Rydberg blockade on a 10-site fragment of the face-centred cubic lattice, at detuning Δ = 0

Among 10 atoms, the blockaded pairs are 1–2, 1–3, 1–4, 2–3, 2–4, 2–5, 2–6, 3–6, 4–6, 5–7, 5–8, 5–9, 5–10, 6–10, 7–8, 7–9, 8–10, 9–10. No such pair may be doubly excited. In units of half the Rabi frequency, H = −Σ σˣᵢ − Δk on the allowed configurations, where k counts excited atoms and Δ = 0. Bound the lowest energy E₀.

Bounds, including those on Hψ/ψ, ⟨k⟩ and the cliques' levels, are rounded outwards (lower ones down, upper ones up). Widths come from the printed bounds.

Keeping the blockade only inside the cliques {1,3}, {2,4,6}, {5,7,9}, {8,10} enlarges the space, which can only lower the energy. Each clique is then a superatom whose drive grows as √size, with lowest level −√3 > −1.733 and −√2 > −1.415, so E₀ ≥ −2×1.733 − 2×1.415 = −6.296.

Off-diagonal elements are ≤ 0, so E₀ ≥ min Hψ/ψ for any ψ > 0 (Barta). The N(k) configurations with k excitations leave at most F(k) atoms free to be excited. Take ψ = 0.63ᵏ. Then Hψ/ψ (last column) is lowest for an excited set that leaves the most free:
k | N | such a set | its free atoms | F | −k/0.63 − 0.63F ≥
0 | 1 | {} | {1…10} | 10 | −6.3
1 | 10 | {1} | {5…10} | 6 | −5.37
2 | 27 | {3,4} | {5,7,8,9,10} | 5 | −6.33
3 | 18 | {1,6,8} | {9} | 1 | −5.4
4 | 3 | {1,6,8,9} | {} | 0 | −6.35
So this ψ gives E₀ ≥ −6.35. From above, ψ = 0.55ᵏ weights the rows by N×0.3025ᵏ ≈ 1, 3.03, 2.47, 0.498, 0.0251. The unrounded weights give ⟨k⟩ ≥ 1.362, so E₀ ≤ −(2/0.55)⟨k⟩ ≤ −4.95.

Now let ψ be any function of k. Barta gives E₀ ≥ −5.84 if every ratio r(k) = ψ(k+1)/ψ(k) has F(k)r(k) ≤ 5.84 − k/r(k−1). Rounding each down:
  r(0) = 5.84/10 → 0.584
  r(1) = (5.84 − 1/0.584)/6 → 0.687
  r(2) = (5.84 − 2/0.687)/5 → 0.585
  r(3) = (5.84 − 3/0.585)/1 → 0.711
and finally 5.84 − 4/0.711 ≈ 0.21 ≥ 0. This is a tridiagonal eigenproblem with squared off-diagonals (k+1)F(k) = 10, 12, 15, 4. Rayleigh's upper bound replaces F(k) by its mean (k+1)N(k+1)/N(k), giving 10, 2²×27/10 ≈ 10.8, 3²×18/27 ≈ 6.00, 4²×3/18 ≈ 2.67.

Or each excited atom brings its own factor:
atoms | neighbours | factor | true occupation ≈
1, 7 | 1: {2,3,4} | 0.67 | 0.15
3, 4, 8, 9 | 3: {1,2,6} | 0.67 | 0.22
6, 10 | 6: {2,3,4,10} | 0.67 | 0.12
2, 5 | 2: {1,3,4,5,6} | 0.33 | 0.05
Of the 59 configurations, none is worse than the first of these three:
  none excited, all free: −8×0.67 − 2×0.33 ≥ −6.020
  {3,4,5} excited, none free: −2/0.67 − 1/0.33 ≥ −6.016
  {1,5,6} excited, none free: −2/0.67 − 1/0.33 ≥ −6.016
So E₀ ≥ −6.020, against −6.35 with one factor.

Barta's and Rayleigh's bounds, each optimized separately, with parameters counted after symmetry and widths relative to the 5.0756 that driving provably gains:
  ψ(k), from the two tridiagonal eigenvalues (4 parameters): [−5.8310, −4.9812], 17%
  a factor per excited atom (4 parameters): [−6.0001, −5.0273], 19%
  × a function of k (7 parameters): [−5.6292, −5.0455], 12%
  × a factor per free atom (11 parameters): [−5.1111, −5.0748], 0.72%
  × second-neighbour pair factors (15 parameters): [−5.0980, −5.0750], 0.45%
  eigenvector (all 59 configurations): [−5.0757, −5.0756]

Elsewhere ψ(k) gives [−2.10, −2.03] at Δ = −4, [−10.57, −9.44] at Δ = 2 and [−80.21, −80.13] at Δ = 20. For large Δ the ends approach −4Δ − 4/Δ and −4Δ − 2.67/Δ.